A one-dimensional mixture of four Bose gases with contact repulsion

Spinless particles fill an infinite line, with ħ = 1, total density 1 and pair potentials λc δ(x − x′). We bound the ground-state energy per particle, E, at λ = 0.05, 0.2, 0.5 and 10.

Species | Density | Mass | c with A | c with B | c with C | c with D
A (boson) | 0.3 | 1 | 6 | 1 | 1 | 0
B (boson) | 0.3 | 1 | 1 | 6 | 1 | 1
C (boson) | 0.3 | 5 | 1 | 1 | 2 | 1
D (boson) | 0.1 | 2 | 0 | 1 | 1 | 8

Bounds on E and e(γ) are rounded outwards (lower ones down, upper ones up). Gaps come from the printed numbers.

A Lieb–Liniger gas of density n, inverse mass μ and coupling g has the energy density μn³e(γ)/2, with γ = g/(μn). Here e rises from γ at weak coupling to π²/3, and is enclosed from its integral equation, at the unrounded γ. The lowest state of any symmetry is bosonic, so this is a lower bound for any set of species that share μ and g. Split H into such pieces, where the μ's of those that hold a species add to at most its 1/mass, and the g's of those that hold a pair to at most its λc. The pieces' energies add to a lower bound.

λ | Piece | n | μ | g | γ | e(γ) ≥ | Energy
0.05 | ABC | 0.9 | 0.14 | 0.05 | 0.397 | 0.3008 | 0.015350
0.05 | BD | 0.4 | 0.18 | 0.05 | 0.694 | 0.4796 | 0.002762
0.05 | CD | 0.4 | 0.058 | 0.05 | 2.16 | 1.102 | 0.002045
0.05 | A | 0.3 | 0.86 | 0.25 | 0.969 | 0.6238 | 0.007242
0.05 | B | 0.3 | 0.68 | 0.2 | 0.980 | 0.6295 | 0.005779
0.05 | D | 0.1 | 0.262 | 0.3 | 11.5 | 2.403 | 0.000315
So E ≥ 0.03349.
0.2 | ABC | 0.9 | 0.166 | 0.2 | 1.34 | 0.79464 | 0.04808
0.2 | BD | 0.4 | 0.23 | 0.2 | 2.17 | 1.1091 | 0.00816
0.2 | CD | 0.4 | 0.034 | 0.2 | 14.7 | 2.5603 | 0.00279
0.2 | A | 0.3 | 0.834 | 1 | 4.00 | 1.5837 | 0.01783
0.2 | B | 0.3 | 0.604 | 0.8 | 4.42 | 1.6658 | 0.01358
0.2 | D | 0.1 | 0.236 | 1.2 | 50.8 | 3.0459 | 0.00036
So E ≥ 0.0908.
0.5 | ABC | 0.9 | 0.2 | 0.5 | 2.78 | 1.292 | 0.0942
0.5 | BD | 0.4 | 0.29 | 0.5 | 4.31 | 1.646 | 0.0153
0.5 | A | 0.3 | 0.8 | 2.5 | 10.4 | 2.339 | 0.0253
0.5 | B | 0.3 | 0.51 | 2 | 13.1 | 2.489 | 0.0171
0.5 | D | 0.1 | 0.21 | 3.5 | 167 | 3.212 | 0.0003
So E ≥ 0.152. Unused coupling: CC 0.5, CD 0.5.
10 | ABC | 0.9 | 0.2 | 3.8 | 21.1 | 2.749 | 0.2004
10 | AB | 0.6 | 0.8 | 6.2 | 12.9 | 2.481 | 0.2144
10 | D | 0.1 | 0.5 | 80 | 1600 | 3.281 | 0.0008
So E ≥ 0.415. Unused coupling: AA 50, AC 6.2, BB 50, BC 6.2, BD 10, CC 16.2, CD 10.

From above, a group of species shares one Lieb–Liniger wavefunction, with μ averaged over its particles and g over its pairs. Groups that overlap are independent, and add the mean field λc n n′ for each two of their species. Separate domains divide the line; n is then the density inside one, and its energy is weighted by its share.

λ | Group | Domain (share) | n | μ | g | γ | e(γ) ≤ | Energy
0.05 | A | 1 (1) | 0.3 | 1 | 0.3 | 1.00 | 0.6393 | 0.008631
0.05 | B | 1 (1) | 0.3 | 1 | 0.3 | 1.00 | 0.6393 | 0.008631
0.05 | C | 1 (1) | 0.3 | 0.2 | 0.1 | 1.67 | 0.9284 | 0.002507
0.05 | D | 1 (1) | 0.1 | 0.5 | 0.4 | 8.00 | 2.147 | 0.000537
Mean field adds 0.016500, so E ≤ 0.03681.
0.2 | A | 1 (1) | 0.3 | 1 | 1.2 | 4.00 | 1.585 | 0.02140
0.2 | B | 1 (1) | 0.3 | 1 | 1.2 | 4.00 | 1.585 | 0.02140
0.2 | C | 1 (1) | 0.3 | 0.2 | 0.4 | 6.67 | 2.004 | 0.00541
0.2 | D | 1 (1) | 0.1 | 0.5 | 1.6 | 32.0 | 2.916 | 0.00073
Mean field adds 0.06600, so E ≤ 0.1150.
0.5 | A | 1 (1) | 0.3 | 1 | 3 | 10.0 | 2.311 | 0.0312
0.5 | B | 1 (1) | 0.3 | 1 | 3 | 10.0 | 2.311 | 0.0312
0.5 | CD | 1 (1) | 0.4 | 0.275 | 1 | 9.09 | 2.243 | 0.0197
Mean field adds 0.1500, so E ≤ 0.233.
10 | A | 1 (0.39) | 10/13 | 1 | 60 | 78.0 | 3.128 | 0.2776
10 | D | 1 (0.39) | 10/39 | 0.5 | 80 | 624 | 3.269 | 0.0054
10 | B | 2 (0.38) | 15/19 | 1 | 60 | 76.0 | 3.124 | 0.2921
10 | C | 3 (0.23) | 30/23 | 0.2 | 20 | 76.7 | 3.125 | 0.1595
So E ≤ 0.735.

Method | λ = 0.05 | λ = 0.2 | λ = 0.5 | λ = 10
E ≥, pieces of one species (0.1 s per λ) | 0.02030 | 0.0489 | 0.070 | 0.096
E ≥, pieces of up to two species (0.1 s) | 0.03208 | 0.0847 | 0.134 | 0.331
E ≥, pieces of up to three species (0.2 s) | 0.03349 | 0.0908 | 0.152 | 0.415
E ≥, pieces of up to four species (0.3 s) | 0.03349 | 0.0908 | 0.152 | 0.415
E ≤, all independent | 0.03681 | 0.1150 | 0.236 | 3.397
E ≤, one group | 0.04250 | 0.1436 | 0.293 | 1.019
E ≤, all apart | 0.08973 | 0.2682 | 0.475 | 0.975
E ≤, best grouping | 0.03681 | 0.1150 | 0.233 | 0.735
best gap/upper bound | 9.0% | 21% | 35% | 44%